Quantum energy of scalar vibrations on the corner-sharing octahedral lattice with two types of bond at T = 1/4

The infinite corner-sharing octahedral lattice has sites A, B and C in each cell (r₁,r₂,r₃). With a bare letter meaning cell 0, the bonds of type 1 are the translates of A–B, A–B(−1,0,0), A–B(0,0,−1), A–B(−1,0,−1), A–C, A–C(0,−1,0), A–C(0,0,−1) and A–C(0,−1,−1); those of type 2 are the translates of B–C, B–C(1,0,0), B–C(0,−1,0) and B–C(1,−1,0). Each site has one displacement u, with mass 1. Bonds have energy ½κ(u − u′)², with κ = 2 on type 1 and 1 on type 2. With ħ and Boltzmann's constant 1, bound W, the excess of the quantum over the classical mean energy per mode.

Bounds are rounded outwards (lower ones down, upper ones up), and the gaps between them come from the printed numbers. The factor by which the site weights grow is rounded up to a multiple of 1/2.

W is the mean of g = T(y coth y − 1), y = 2√x, over the eigenvalues x = ω² of D, the matrix of force constants. As a sum of 2Tx/(x + ν²) over Matsubara frequencies ν, g(x) has derivatives of alternating sign. The absolute entries of D map the site weights (7, 5, 5) to (192, 136, 136), at most 55/2 times as much, so x ≤ 55/2.

Summing the squares in a row of Dᵏ gives the diagonal of D²ᵏ.
At A, D²: 16² + 8×2² = 288; D⁴: 288² + 8×52² + 2×16² + 4×8² + 8×4² + 16×2² = 105536; D⁶: 5440² + 8×1156² + 2×672² + 4×320² + 8×160² + 16×50² + 8×40² + 8×28² + 4×16² + 32×8² + 16×2² = 41864064.
At B and C, D²: 12² + 4×2² + 4×1² = 164; D⁴: 164² + 4×52² + 4×16² + 2×10² + 2×8² + 12×4² + 10×2² + 4×1² = 39300.

For k = 0, 1, …, the moments mₖ = ⟨xᵏ⟩ begin 1, 40/3, 616/3, 10336/3, 184136/3, 1143520, 66156448/3, 1310711680/3. The means of (55/2 − x)xᵏ begin 85/6, 484/3, 6604/3, 33368, 1633180/3, 28183952/3.

A Gauss, Radau or Lobatto rule replaces the spectrum by a few weighted nodes with the same moments up to order K, fixing none, one or both ends of x's range as nodes. The others are the roots of a polynomial that is orthogonal under the weight which vanishes at those ends. The rule integrates a Hermite interpolant of g, whose remainder has one sign, so rules with a node at 0 give lower bounds and the others upper bounds.
K = 1: Lobatto gives (17/33) g(0) + (16/33) g(55/2), so W ≥ 1.150.
   Gauss gives g(40/3), so W ≤ 1.576.
K = 2: Radau gives (31/231) g(0) + (200/231) g(77/5), so W ≥ 1.482.
   Radau gives 0.8793 g(968/85) + (992/8217) g(55/2) ≈ 1.2638 + 0.2864, so W ≤ 1.551.
K = 3: Lobatto gives 0.08519 g(0) + 0.8534 g(1651/121) + 0.06143 g(55/2) ≈ 0 + 1.3628 + 0.1457, so W ≥ 1.508.
   Gauss, from the roots of 31x² − 796x + 4248, gives 0.4531 g(7.566) + 0.5469 g(18.11) ≈ 0.510 + 1.027, so W ≤ 1.537.
K = 4: Radau, from the roots of 531x² − 15601x + 103045, gives 0.0394358 g(0) + 0.563656 g(10.027) + 0.396908 g(19.353) ≈ 0 + 0.7515 + 0.7738, so W ≥ 1.5253.
   Radau, from the roots of 23207x² − 529042x + 2418760, gives 0.33525 g(6.3292) + 0.640764 g(16.4675) + 0.0239904 g(55/2) ≈ 0.33793 + 1.13992 + 0.05691, so W ≤ 1.5348.
K = 5: Lobatto, from the roots of 302345x² − 8085769x + 47794369, gives 0.02902 g(0) + 0.46028 g(8.8193) + 0.49815 g(17.924) + 0.012546 g(55/2) ≈ 0 + 0.56839 + 0.92997 + 0.02976, so W ≥ 1.5281.
   Gauss, from the roots of 12191x³ − 460304x² + 4988133x − 13994744, gives 0.17263 g(4.3518) + 0.572390 g(12.8044) + 0.25498 g(20.602) ≈ 0.13699 + 0.88100 + 0.51492, so W ≤ 1.5330.

Gaps are relative to the last row's midpoint, W ≈ 1.53, and some odd K are skipped.
K | W ≥ | W ≤ | gap/W
6 | 1.5306 | 1.5326 | 0.13%
7 | 1.5311 | 1.5322 | 0.072%
8 | 1.53159 | 1.53206 | 0.031%
10 | 1.53180 | 1.53193 | 0.0085%
12 | 1.531855 | 1.531888 | 0.0022%
14 | 1.5318688 | 1.5318776 | 0.00058%
16 | 1.5318723 | 1.5318748 | 0.00016%
These rules and 16 exact moments took 0.1 s. The Wigner–Kirkwood series begins 40/9 − 2464/135 + 330752/2835 − 11784704/14175 ≈ −728.5, with growing terms. Over a range of T, K = 8 gives:
T | W ≥ | W ≤
1 | 0.905209 | 0.905210
1/2 | 1.289986 | 1.290003
1/4 | 1.53159 | 1.53206
1/8 | 1.6555 | 1.6569
1/16 | 1.7175 | 1.7194

Taking diagonal elements on C alone, with moments 1, 12, 164, 2448, 39300, 672240, …, bounds its kinetic energy per coordinate: 0.8478903 ≤ ⟨p²/2m⟩ ≤ 0.8478915, where classically it is 1/8.